Weighted Anderson clusters for the spin-3/2 Heisenberg sawtooth chain

Each cell n ∈ ℤ has spins aₙ and bₙ of length 3/2 (ħ = 1), and

H = Σₙ [aₙ·bₙ + bₙ·aₙ₊₁ + 1.5 aₙ·aₙ₊₁].

Bound the ground-state energy per cell, e, by sharing each coupling among its copies in a finite cluster, equally and then optimally.

Gaps come from the printed, rounded bounds.

If the translates of K add up to H, then e is at least K's lowest level. All bounds are verified and rounded outwards. On the consecutive sites a₁, b₁, a₂, equal shares give

K = a₁·b₁ + b₁·a₂ + (3/2) a₁·a₂.

For total spin ½, with a₁ + b₁ of length 1 or 2, the matrix is [[−47/8, −√3/4], [−√3/4, −51/8]]. The sectors of K begin at −6.625 for total spin ½ (2 multiplets), −5.625 for 3/2 (4), −2.625 for 5/2 (3), 1.875 for 7/2 (2) and 7.875 for 9/2 (1). So e ≥ −6.625.

On the consecutive sites a₁, b₁, a₂, b₂ (written a₁…b₂), equal shares give

K = (1/2) (a₁·b₁ + a₂·b₂) + b₁·a₂ + (3/2) a₁·a₂.

The lowest sectors of K begin at −5.625 for total spin 0 (4 multiplets), −6.350 for 1 (9), −6.995 for 2 (11) and −7.3621 for 3 (10). So e ≥ −7.363.

The lowest multiplet has ⟨a₁·b₁⟩ = 2.18 and ⟨a₂·b₂⟩ = −2.19. To first order, moving part of a positive coupling to a copy with a higher mean raises the level. Optimizing and rounding gives

K = 0.9 a₁·b₁ + 0.1 a₂·b₂ + b₁·a₂ + 1.5 a₁·a₂.

The lowest sectors of K begin at −5.625 for total spin 0, −6.479 for 1, −6.5781 for 2 and −5.805 for 3. So e ≥ −6.579.

Matrix-product states of bond dimension χ give e ≤ −4.958 (χ = 2), −5.172 (χ = 4), −5.239 (χ = 8), −5.262 (χ = 16), −5.271 (χ = 32) and −5.273 (χ = 48). For 6 of the 9 clusters tried, picked by their results, the table has the lower bound with equal shares, that level's total spin, and the bound with optimized shares. A gap is the distance to −5.273 as a fraction of |e| ≈ 5.273.

cluster | spins | states | equal shares | total spin | gap | optimized | gap | time
a₁b₁a₂ | 3 | 64 | −6.625 | ½ | 26% | −6.625 | 26% | 0.01 s
a₁…b₂ | 4 | 256 | −7.363 | 3 | 40% | −6.579 | 25% | 0.03 s
a₁…a₃ | 5 | 1024 | −5.800 | ½ | 10% | −5.633 | 6.8% | 0.03 s
a₁…b₃ | 6 | 4096 | −6.486 | 1 | 23% | −5.633 | 6.8% | 0.9 s
a₁…a₄ | 7 | 16384 | −5.654 | ½ | 7.2% | −5.522 | 4.7% | 0.7 s
b₁…b₄ | 7 | 16384 | −6.715 | ½ | 27% | −5.633 | 6.8% | 12 s

So −5.522 ≤ e ≤ −5.273. The lower bound comes from the row a₁…a₄, whose shares are listed below. Optimized, a₁…a₃ already beats the −5.654 of seven spins with equal shares. The cluster b₁…b₄, which cuts a₁·b₁, a₁·a₂ on the left and b₄·a₅, a₄·a₅ on the right, leaves an optimized gap of 0.360, which is 1.4 times the 0.249 of a₁…a₄, which cuts b₀·a₁, a₀·a₁ on the left and a₄·b₄, a₄·a₅ on the right. On a₁…a₃ optimizing gains 0.167. With the rest kept equal, reweighting aₙ·bₙ and bₙ·aₙ₊₁ alone recovers over 99.9% of the unrounded gain; aₙ·aₙ₊₁ alone, under 0.1%.

On a₁…a₄, the rounded shares below, listed from left to right, prove e ≥ −5.522. At the optimum, some state of the lowest level gives all copies of a term one mean. The means are uncertified.

term | copies' means at equal shares | new shares | common mean at the optimum | trial state
aₙ·bₙ | −2.28, −1.14, −0.28 | 0.22, 0.51, 0.27 | −1.160 | −1.192
bₙ·aₙ₊₁ | −0.28, −1.14, −2.28 | 0.27, 0.51, 0.22 | −1.160 | −1.192
aₙ·aₙ₊₁ | −2.21, −1.95, −2.21 | 0.37, 0.76, 0.37 | −2.134 | −1.926

Periodic rings have the uncertified energies per cell −5.2669 for 3 cells (above [−5.522, −5.273]) and −5.3752 for 4 (inside).

With coupling J on aₙ·aₙ₊₁, the cluster a₁…b₂ has these rounded best shares. The upper bounds use χ ≤ 16.

J | equal-share bound | shares of aₙ·bₙ | e ≥ | e ≤
0.375 | −5.15625 | 0.5, 0.5 | −5.15625 | −4.989
0.75 | −5.310 | 0.75, 0.25 | −4.939 | −4.484
2.25 | −9.817 | 1, 0 | −8.6875 | −6.952
3 | −12.382 | 1, 0 | −11.25 | −8.884